Bounds on the charge dispersion of a superconducting island with Josephson energy −15 cos φ + 3 cos 4φ − 1.6 cos 6φ

A superconducting island has H = 4(n − g)² + V in units of its charging energy e²/2C, with V = −15 cos φ + 3 cos 4φ − 1.6 cos 6φ. The phase φ has period 2π, and n = −i d/dφ counts Cooper pairs, with no cut-off. The offset charge is g. Bound the charge dispersion, Δ, which is the ground energy at g = ½ minus that at g = 0.

Bounds, including derived ones, are rounded outwards (lower ones down, upper ones up). The relative width of Δ's interval comes from the printed numbers.

Gauging g away makes ψ periodic at g = 0 and antiperiodic at g = ½. Let E₀ be the lowest periodic level, and E₊ and E₋ the lowest even and odd antiperiodic ones, so that Δ = min(E₊, E₋) − E₀. In z = cos φ, V = −51.2z⁶ + 100.8z⁴ − 52.8z² − 15z + 4.6. Each of these states has the sign of a known function G, so μₜ = ∫zᵗ Gψ dφ are moments of a positive measure (Handy and Bessis). Write (H − E)Gh = GR, with primes for d/dz. Then ∫GRψ = 0 for h = zᵗ is their recursion, and their Hankel minors are nonnegative.
For E₀, with G = 1 and μ₀ = 1:
  R = (4z² − 4)h″ + 4zh′ + (−51.2z⁶ + 100.8z⁴ − 52.8z² − 15z + 4.6 − E)h
  −51.2μₜ₊₆ + 100.8μₜ₊₄ − 52.8μₜ₊₂ − 15μₜ₊₁ + [0.2(20t² + 23) − E]μₜ − 4t(t − 1)μₜ₋₂ = 0
  μ₆ = (23 − 5E − 75μ₁ − 264μ₂ + 504μ₄)/256
  μ₇ = (43μ₁ − 5Eμ₁ − 75μ₂ − 264μ₃ + 504μ₅)/256
  μ₈ = (169 − 315E − 4725μ₁ − 13336μ₂ − 160Eμ₂ − 2400μ₃ + 23304μ₄)/8192
  μ₄μ₆ − μ₅² = (23μ₄ − 5Eμ₄ − 75μ₁μ₄ − 264μ₂μ₄ + 504μ₄² − 256μ₅²)/256 ≥ 0
For E₊, with G = cos(φ/2) and μ₀ = 1:
  R = (4z² − 4)h″ + (8z − 4)h′ + (−51.2z⁶ + 100.8z⁴ − 52.8z² − 15z + 5.6 − E)h
  −51.2μₜ₊₆ + 100.8μₜ₊₄ − 52.8μₜ₊₂ − 15μₜ₊₁ + [0.8(5t² + 5t + 7) − E]μₜ − 4tμₜ₋₁ − 4t(t − 1)μₜ₋₂ = 0
  μ₆ = (28 − 5E − 75μ₁ − 264μ₂ + 504μ₄)/256
  μ₇ = (−20 + 68μ₁ − 5Eμ₁ − 75μ₂ − 264μ₃ + 504μ₅)/256
  μ₈ = (484 − 315E − 6005μ₁ − 11896μ₂ − 160Eμ₂ − 2400μ₃ + 23304μ₄)/8192
  μ₄μ₆ − μ₅² = (28μ₄ − 5Eμ₄ − 75μ₁μ₄ − 264μ₂μ₄ + 504μ₄² − 256μ₅²)/256 ≥ 0
For E₋, with G = sin(φ/2) and μ₀ = 1:
  R = (4z² − 4)h″ + (8z + 4)h′ + (−51.2z⁶ + 100.8z⁴ − 52.8z² − 15z + 5.6 − E)h
  −51.2μₜ₊₆ + 100.8μₜ₊₄ − 52.8μₜ₊₂ − 15μₜ₊₁ + [0.8(5t² + 5t + 7) − E]μₜ + 4tμₜ₋₁ − 4t(t − 1)μₜ₋₂ = 0
  μ₆ = (28 − 5E − 75μ₁ − 264μ₂ + 504μ₄)/256
  μ₇ = (20 + 68μ₁ − 5Eμ₁ − 75μ₂ − 264μ₃ + 504μ₅)/256
  μ₈ = (484 − 315E − 3445μ₁ − 11896μ₂ − 160Eμ₂ − 2400μ₃ + 23304μ₄)/8192
  μ₄μ₆ − μ₅² = (28μ₄ − 5Eμ₄ − 75μ₁μ₄ − 264μ₂μ₄ + 504μ₄² − 256μ₅²)/256 ≥ 0

An h with R > 0 contradicts this, and so excludes E. For G = 1 and E = −8,
  h = −z² − 2z − 0.2
  h′ = −2z − 2
  h″ = −2
  R = 51.2z⁸ + 102.4z⁷ − 90.56z⁶ − 201.6z⁵ + 32.64z⁴ + 120.6z³ + 11.96z² − 30.2z + 5.48
R is positive for −1 < z < 1, with minimum 0.43 at z ≈ 0.274. Here h changes sign at z ≈ −0.106. Kept only where h < 0, so that hR < 0, the test function is a trial state of energy below E, so E₀ < −8.
For G = cos(φ/2) and E = −11,
  h = −z⁴ − 20z³ + 30z² + 50z + 50
  h′ = −4z³ − 60z² + 60z + 50
  h″ = −12z² − 120z + 60
  R = 51.2z¹⁰ + 1024z⁹ − 1636.8z⁸ − 4576z⁷ + 516.8z⁶ + 6111z⁵ + 3659.4z⁴ − 4366z³ − 1884z² + 720z + 390
R is positive for −1 < z < 1, with minimum 7.7 at z ≈ 0.671. As h > 0 too, the local energy E + R/h exceeds E, and E₊ > −11 (Barta).
The table has the best bounds found as more moments are used, each with an exactly checked h. Diagonalization guides the search for E.

moments up to | E₀ | E₊ | E₋ | Δ | seconds
z⁶ | [−13.7, 16.5] | [−12.7, 17.6] | [−12.7, 17.6] | ≤ 31.3 | 0.1
z⁸ | [−11.9, −8.4] | [−11.8, −8.3] | [−4.1, 5.0] | ≤ 3.6 | 0.09
z¹⁰ | [−10.7, −8.7] | [−10.7, −8.7] | [−2.4, 1.6] | ≤ 2 | 0.1
z¹² | [−10.15, −9.2] | [−9.93, −9.43] | [−1.6, −0.03] | ≤ 0.72 | 0.1
z¹⁶ | [−9.7230, −9.7155] | [−9.7204, −9.7142] | [−0.665, −0.632] | ≤ 0.0088 | 0.2
z²⁰ | [−9.719312, −9.719234] | [−9.717320, −9.717229] | [−0.64935, −0.64899] | [0.001914, 0.002083] | 0.3
z²⁴ | [−9.7192748, −9.7192708] | [−9.7172745, −9.7172726] | [−0.6491683, −0.6491646] | [0.0019963, 0.0020022] | 0.6
z²⁸ | [−9.71927281, −9.71927279] | [−9.71727357, −9.71727356] | [−0.64916633, −0.64916629] | [0.00199922, 0.00199925] | 0.9

The last interval for Δ has a width of 1.5×10⁻⁵ times its midpoint. At g = ½ the ground state is even about φ = 0 in this gauge, and the first excitation energy lies in [9.06810723, 9.06810728].

The same method gives Δ as the capacitance is scaled, with V and the unit of energy kept. The factor 3 was not tried, as diagonalization gives too small a Δ there.

factor | Δ
0.5 | [0.052940, 0.053013]
1 | [0.00199922, 0.00199925]
2 | [0.000022263, 0.000022283]